Bosons with attraction between neighbours on the diamond lattice at filling 1/2

Each site of the infinite diamond lattice holds any number of bosons, n = b†b. A site has 4 neighbours.
H = −Σ_⟨ij⟩ K_ij − ¼ Σ_⟨ij⟩ n_i n_j + Σ u_i, with K_ij = b_i†b_j + h.c. and u = 2n(n − 1).
Bound e, the lowest energy per site at mean density ⟨n⟩ = 1/2.

Bounds and percentage ranges are rounded outwards (lower ends down, upper ends up). Gaps and other percentages come from the printed numbers.

Anderson's bound writes H as a sum of overlapping cluster Hamiltonians h, each at least its lowest level. A chemical potential handles the density: replacing u by v = u + 3n shifts e by 1.5. Each h conserves N = Σ n, so small N can be diagonalized (levels at or near the minimum are rounded down, to certified floors). For the tail of large N, h is bounded by a sum of one-site floors, since ±K_ij ≤ n_i + n_j, and 2n_i n_j ≤ n_i² + n_j².
A bond has h = −K₁₂ − ¼n₁n₂ + ¼(v₁ + v₂). On |1, 1⟩, |2, 0⟩ (symmetrized) it is [5/4, −2; −2, 5/2]. For N = 0…3 the lowest levels are 0, −0.2501, −0.22, 0.161. For whole n the floor is 0.375n² − 0.75n ≥ 0.6n − 1.2 on each end, so h ≥ 0.6N − 2.4, which is at least 0 from N = 4 on. So e ≥ −1.5 + 2 × (−0.2501) ≥ −2.001.

For the star of bonds around a site, let h be 0.53u + 1.61n at the centre, plus the mean of 0.47u + 1.6n − 2K − 0.5n n_centre over its 4 neighbours. For N = 0…5 the lowest levels are 0, −0.164, −0.2426, −0.2424, −0.162, 0.002, and none is below 0.253 from there to N = 9. For whole n the floor is 0.81n² − 1.45n ≥ 0.53n − 1.17 on the centre and 0.1725n² − 0.335n ≥ 0.53n − 1.0425 on each of 4 tips, so h ≥ 0.53N − 5.34, which is at least −0.04 from N = 10 on. The stars add up to H with u replaced by u + 3.21n, so e ≥ −1.605 − 0.2426 ≥ −1.848.

Trial states bound e from above. The best Gutzwiller product of one-site states that was found has probabilities P(0), P(1), … ≈ 0.561, 0.381, 0.055, 0.003, <0.001, … with |⟨b⟩| = 0.69. From its unrounded amplitudes, on-site energy 0.255, neighbours' interaction −0.125 and hopping −1.902 give e ≤ −1.772. Products of clusters of 2 sites, holding 1/4 of the bonds, give −1.774. Those of 4 sites, holding 3/8 of the bonds, give −1.775.

In the table, a cluster's bonds first have equal weights within a class, each with its share of its ends. Then each u, n, K_ij and n_i n_j gets its own weight. The chemical potential is optimized for every entry. Sectors up to the listed N are certified one by one, on symmetric states, which hold the lowest level by Perron–Frobenius. A double star is a bond and every bond that touches it. Gaps from the reweighted bounds to −1.775 are relative to T = 1.90, the size of the hopping energy in the cluster product.
clusters | sites | N ≤ | states in the largest sector | e ≥ (equal) | e ≥ (reweighted) | gap | seconds
bonds | 2 | 24 | 13 | −2.001 | −2.001 | 12% | 0.05
stars | 5 | 10 | 94 | −1.848 | −1.848 | 3.8% | 0.1
hexagons | 6 | 12 | 561 | −1.852 | −1.852 | 4.1% | 0.5
double stars | 8 | 15 | 6149 | −1.833 | −1.827 | 2.7% | 3

Once averaged over the lattice's symmetries, a state has the same ⟨n⟩, ⟨u⟩ and ⟨K⟩ throughout each class, and reweighting exploits that. The optimum of the equally weighted double stars has these uncertified averages:
part | averages | its best share of the class's u or K
α: 2 sites of degree 4 | ⟨n⟩ = 0.50, ⟨u⟩ = 0.192 | 0.77
β: 6 sites of degree 1 | ⟨n⟩ = 0.50, ⟨u⟩ = 0.174 | 0.23
1 bond α–α | ⟨K⟩ = 0.93 | 0.50
6 bonds α–β | ⟨K⟩ = 0.97 | 0.50
After reweighting, ⟨u⟩ = 0.193 on sites and ⟨K⟩ = 0.96 on bonds. Leaving the weights of n, of u or of the bonds unoptimized gives −1.829, −1.830 or −1.832. With all weights free, also making equivalent sites agree on every P(n) up to n = 4 adds nothing visible. At the reweighted optimum (−1.827) the 8-site cluster has N = 4, and P(n) ≈ 0.547, 0.407, 0.045, 0.001, <0.001, … on a site of degree 4, against 0.559, 0.384, 0.054, 0.003, <0.001, … in the cluster product. Thus −1.827 ≤ e ≤ −1.775, and the Gutzwiller bound is too high by 0.15% to 2.9% of T.

With the hopping scaled by s, using reweighted double stars:
s | e ≥ | Gutzwiller e ≤ | its largest |⟨b⟩|
1/4 | −0.459 | −0.439 | 0.61
1/2 | −0.889 | −0.849 | 0.66
3/4 | −1.351 | −1.302 | 0.68
5/4 | −2.311 | −2.251 | 0.69
3/2 | −2.799 | −2.735 | 0.70
2 | −3.783 | −3.714 | 0.70
As e is concave in s, the true hopping energy at s = 1 is at least (−3.783 + 1.775)/1 = −2.008 and at most (−1.775 + 0.889)/0.5 = −1.772.